Lower bounds from spin-reflection positivity for a C₁₂H₁₀ hydrocarbon with one square and one hexagon in the Pariser–Parr–Pople model

The molecule is C₁₂H₁₀, with the SMILES C=C1C2=C(C=C2)C(=C)C(=C)C1=C. Its 12 carbons, numbered in that order, have one π orbital each, and the 13 bonds are 1–2–3–4–5–6, 7–8, 9–10, 11–12, 2–11, 3–6, 4–7, 7–9 and 9–11. The Hamiltonian is H = −Σ tᵢⱼhᵢⱼ + U Σ nᵢ↑nᵢ↓ + Σ Vᵢⱼ(nᵢ − 1)(nⱼ − 1), where hᵢⱼ = Σσ (c†ᵢσ cⱼσ + h.c.) hops along a bond. The hopping tᵢⱼ is 2.6 eV on 1–2, 7–8, 9–10 and 11–12, 2.2 eV on 2–3, 2–11, 4–7, 7–9 and 9–11, and 2.4 eV on the other bonds, with U = 11.26 eV. The geometry is idealized as flat, with bonds of 1.4 Å, regular rings and radial bonds from the rings. The last sum has each pair of atoms once. At r Å apart, Vᵢⱼ is Ohno's form U/√(1 + (Ur/14.4)²) rounded to 0.01 eV, which at the shortest distances gives 7.59 eV at 1.40 Å, 6.11 eV at 1.98 Å and 5.25 eV at 2.425 Å.

E(M) is the lowest energy of this finite lattice model with 12 π electrons and Sᶻ = M, that is, with total spin at least M. We certify these energies and the spin gap.

Bounds are rounded outwards (lower ones down, upper ones up), unless marked ≈. Differences and percentages come from the printed numbers, and errors marked < are rounded up.

Atoms 1, 3, 5, 7, 10 and 11 form one sublattice, against six in the other, and we start from half the difference, M = 0. Exchange particles and holes for the down spins, with a sign on one sublattice. A state becomes a 924×924 matrix W, indexed by the occupations a of six up electrons and b of six down holes. H acts as L(W) = TW + WT + D∘W, where T is the spinless hopping, ∘ multiplies entries, and D(a, b) = ½Σᵢⱼ Vᵢⱼ(aᵢ − bᵢ)(aⱼ − bⱼ) with Vᵢᵢ = 11.26 eV. Moving one electron from atom 1 to 2 costs D = 11.26 − 7.59 = 3.67 eV. The matrix V has no eigenvalue below 1.51 eV, so the cross term −a·Vb is minus a Gram matrix.

Replacing a Hermitian W by |W| can't raise that term and changes no other, so some lowest state has W₀ ⪰ 0 (Lieb). If W ≻ 0 and L(W) ⪰ eW, then E(0) tr(W₀W) = tr(W₀L(W)) ≥ e tr(W₀W). This matrix form of Barta's bound needs only 924×924 factorizations for 853,776 amplitudes. The Hückel levels are ±5.842, ±4.366, ±3.821, ±2.082, ±1.468 and 0 (twice) eV. W = 1 has L(W) = 2T, so the lowest six give e ≈ 2×(−17.579) = −35.158 eV. The best determinant found gives −24.00988 eV and a converged Lanczos vector −25.55402 eV. Errors below are measured from the latter, as shares of the correlation energy between the two, 1.54414 eV.

The matrix exp(−βT) is a projected spin-density-wave state, and multiplying its entries by exp(−gD), a Jastrow factor, keeps it positive (β and g are in 1/eV). With tr W² = 1 and δ = 10⁻⁷ added to the diagonal, the largest e and the Rayleigh quotient bracket E(0) (a dash is below −100):

β | g = 0 | g = 0.02 | g = 0.05 | g = 0.07 | g = 0.1
0.3 | [−42, −23.2] | [−28.8, −23.0] | [−27.3, −22.4] | [−27.6, −21.8] | [−28.2, −20.9]
0.5 | [–, −24.1] | [−77, −24.4] | [−29.8, −24.63] | [−26.6, −24.5] | [−27.4, −24.0]
0.7 | [–, −23.9] | [–, −24.5] | [−44, −25.02] | [−28.7, −25.11] | [−27.8, −24.94]
1.5 | [–, −23.2] | [–, −24.1] | [−69, −24.96] | [−50, −25.25] | [−39, −25.33]
3 | [–, −23.1] | [–, −24.0] | [–, −24.87] | [−98, −25.19] | [−84, −25.30]
10 | [–, −23.0] | [–, −23.9] | [–, −24.86] | [–, −25.18] | [–, −25.30]

The best lower bound here, at β = 0.5 and g = 0.07, errs by 68%, and the best upper bound, at β = 1.5 and g = 0.1, by 15%. The latter state's own lower bound is worse than that of W = 1. Lanczos vectors grown from W = 1 needn't be positive, so δ is tuned for their lower bounds.

steps | least eigenvalue of W | δ | E(0) ≥ | error | E(0) ≤ | error
4 | −0.03 | 0.1 | −30.30 | 307% | −20.577 | 322%
8 | −0.008 | 0.03 | −27.24 | 109% | −24.857 | 45%
12 | −0.01 | 0.1 | −29.47 | 254% | −25.481 | 4.7%
16 | −6×10⁻⁴ | 0.01 | −27.57 | 131% | −25.5497 | 0.28%
24 | −5×10⁻⁵ | 3×10⁻⁴ | −25.88 | 21% | −25.55399 | 0.0019%
32 | −4×10⁻⁶ | 3×10⁻⁵ | −25.587 | 2.1% | −25.55402 | <0.0007%

After 96 Lanczos steps, W's eigenvalues begin 0.652, 0.647, 0.144, 0.134 and 0.123. With δ = 10⁻⁹ it proves −25.55403 ≤ E(0) ≤ −25.55402 eV, in 12 s. Other sectors go the same way.

M | size of W | free electrons | E(M) ≥ | E(M) ≤ | E(M) − E(M − 1)
0 | 924 | −35.158 | −25.5541 | −25.5540 | –
1 | 792 | −35.158 | −25.2637 | −25.2636 | [0.2903, 0.2905]
2 | 495 | −32.222 | −22.9317 | −22.9316 | [2.3319, 2.3321]
3 | 220 | −28.058 | −19.9545 | −19.9544 | [2.9771, 2.9773]
4 | 66 | −20.416 | −14.4332 | −14.4331 | [5.5212, 5.5214]
5 | 12 | −11.684 | −7.9410 | −7.9409 | [6.4921, 6.4923]
6 | 1 | 0.000 | 0.0000 | 0.0000 | [7.9409, 7.9410]

So the ground state is a singlet, and the lowest state of higher spin is 0.2903 to 0.2905 eV above it, against 0.000 eV for free electrons.